TM gap above band 4 of a square photonic crystal of round rods, with plane group p4

Light in the plane of an infinite crystal obeys −∇²E = (2πν)² εE, for the field perpendicular to the plane, where ν is 1 over the vacuum wavelength. The cell is spanned by perpendicular vectors of length 1. With centres in fractional coordinates, ε = 12 in discs of radius 0.08 centred at (0.2, 3/4), (1/4, 0.2), (3/4, 0.8) and (0.8, 1/4); and ε = 1 elsewhere. Bound max ν₄(k) and min ν₅(k) over the Brillouin zone.

Bounds, including that on |k|, are rounded outwards (lower ones down, upper ones up). So are the percentages that bound gap/midgap, which come from the printed bounds on ν.

Wave vectors are listed in the reciprocal basis, so exp(2πi G·r) is periodic for integers G = (h, j), and |G|² = h² + j². The discs fill f = 4×π×0.08² ≈ 0.08042 of the cell. So ε has mean 1.885 and Fourier coefficients 11 × f F S, where F = 2J₁(x)/x at x = 2π|G| × radius, and S is the mean of exp(−2πi G·r) over the centres. These are the first few, with each entry calculated from unrounded values:

G | G² | x | F | S | coefficient
(1, 0) | 1 | 0.50 | 0.969 | 0.155 | 0.132
(1, 1) | 2 | 0.71 | 0.938 | 0 | 0
(2, 0) | 4 | 1.01 | 0.879 | −0.905 | −0.703
(2, 1) | 5 | 1.12 | 0.850 | 0.139 | 0.105
(1, 2) | 5 | 1.12 | 0.850 | −0.448 | −0.337
(2, 2) | 8 | 1.42 | 0.768 | 0.809 | 0.549
(3, 0) | 9 | 1.51 | 0.741 | −0.405 | −0.265

Write [g] for a function's matrix in the kept plane waves. Ritz's method, with [ε], gives upper bounds. By Cauchy–Schwarz, multiplication by a positive g is at least the operator that is [1/g]⁻¹ on those waves and 0 on the rest. Apply that to g = c − ε, with a constant c > 12. The omitted waves then decouple and see ε = c. So replacing [ε] by c − [1/g]⁻¹ gives lower bounds, so long as each omitted wave has |k + G|² ≥ cν².

Symmetry and time reversal leave 1/4 of the zone, a triangle with corners Γ = (0, 0), M = (1/2, 1/2) and M′ = (1/2, −1/2). There |k| ≤ 0.7072, so c = (least omitted |G| − 0.7072)²/1.04², rounded down, serves up to ν = 1.04. Where a coarse search puts the edges:

waves | next G² | c | ν₄ at Γ | ν₅ at Γ | time
13 | 5 | 2.16 | ≤ 0.701, no lower bound | ≤ 0.930, no lower bound | 4 ms
45 | 16 | 10 | ≤ 0.648, no lower bound | ≤ 0.911, no lower bound | 6 ms
137 | 45 | 33.2 | [0.621, 0.635] | [0.888, 0.901] | 38 ms
349 | 113 | 91 | [0.6308, 0.6338] | [0.8963, 0.8984] | 0.3 s

With 349 waves, the symmetry points and corners have:

k | vacuum ν² | ν₄ | ν₅
Γ | 0, 1 (×4) | [0.630, 0.634] | [0.896, 0.899]
X = (1/2, 0) | 1/4 (×2), 5/4 (×4) | [0.601, 0.605] | [0.959, 0.962]
M | 1/2 (×4), 5/2 (×8) | [0.498, 0.501] | [0.974, 0.977]

The quadratic form is convex in k. So on a triangle, the top Ritz value in the centre's four lowest states is greatest at a corner, and bounds ν₄ from above. Five triangles give ν₄ ≤ 0.6586:

corners | its ν there
Γ, (1/4, 0), (1/4, −1/4) | 0.6472, 0.6287, 0.6235
Γ, (1/4, 1/4), (1/2, 0) | 0.6586, 0.6188, 0.6253
(1/4, −1/4), (1/2, 0), M′ | 0.6146, 0.6474, 0.5268
(1/4, 0), (1/2, 0), (1/4, −1/4) | 0.6307, 0.6123, 0.6178
(1/4, 1/4), M, (1/2, 0) | 0.6143, 0.5259, 0.6514

For ν₅, take the lower-bound form, replace it by its tangent in k at the centre, and add a large penalty, of rank four, on its own four lowest states there. The least eigenvalue is then at most ν₅², and concave in k, so it's least at a corner. Five triangles give ν₅ ≥ 0.8449:

corners | its ν there
Γ, (1/4, 1/4), (1/4, 0) | 0.8699, 0.9220, 0.9127
Γ, (1/2, 0), (1/4, −1/4) | 0.8449, 0.9250, 0.9221
(1/4, −1/4), (1/2, 0), M′ | 0.9287, 0.9246, 0.9382
(1/4, 0), (1/4, 1/4), (1/2, 0) | 0.9139, 0.9207, 0.9426
(1/4, 1/4), M, (1/2, 0) | 0.9280, 0.9382, 0.9238

Now bisect the worst cell repeatedly, each half keeping its parent's bound if that is better.

triangles | max ν₄ ≤ | min ν₅ ≥ | gap/midgap ≥ | time
1 + 1 | 0.6698 | 0.7799 | 15.1% | 0.1 s
5 + 5 | 0.6586 | 0.8449 | 24.7% | 0.6 s
20 + 20 | 0.6340 | 0.8961 | 34.2% | 2.5 s
80 + 80 | 0.6338 | 0.8963 | 34.3% | 10 s

So 0.6338 < ν < 0.8963 has no TM mode. Conversely ν₄ ≥ 0.6308 at Γ and ν₅ ≤ 0.8984 there too, which encloses both edges and limits the ratio to 35.0%. Before rounding, the cutoff's uncertainty in those two levels makes up nearly all of the enclosures' combined width. Those two Ritz states hold 89% and 25% of their electric energy where ε = 12.

TE modes fill this gap: band 2 runs from below 0.471 at X = (1/2, 0) to above 0.851 at Γ and band 4 runs from below 0.661 at M to above 0.988 at X = (1/2, 0).

With 145 waves and other sizes:

radius | max ν₄ | min ν₅
0.065 | [0.689, 0.716] | [0.923, 0.940]
0.075 | [0.636, 0.659] | [0.897, 0.915]
0.085 | [0.593, 0.613] | [0.864, 0.885]
0.095 | [0.558, 0.576] | [0.824, 0.846]

Raising ε anywhere lowers every frequency, so 0.716 < ν < 0.824 stays free of TM modes even if each radius errs independently by up to 0.015.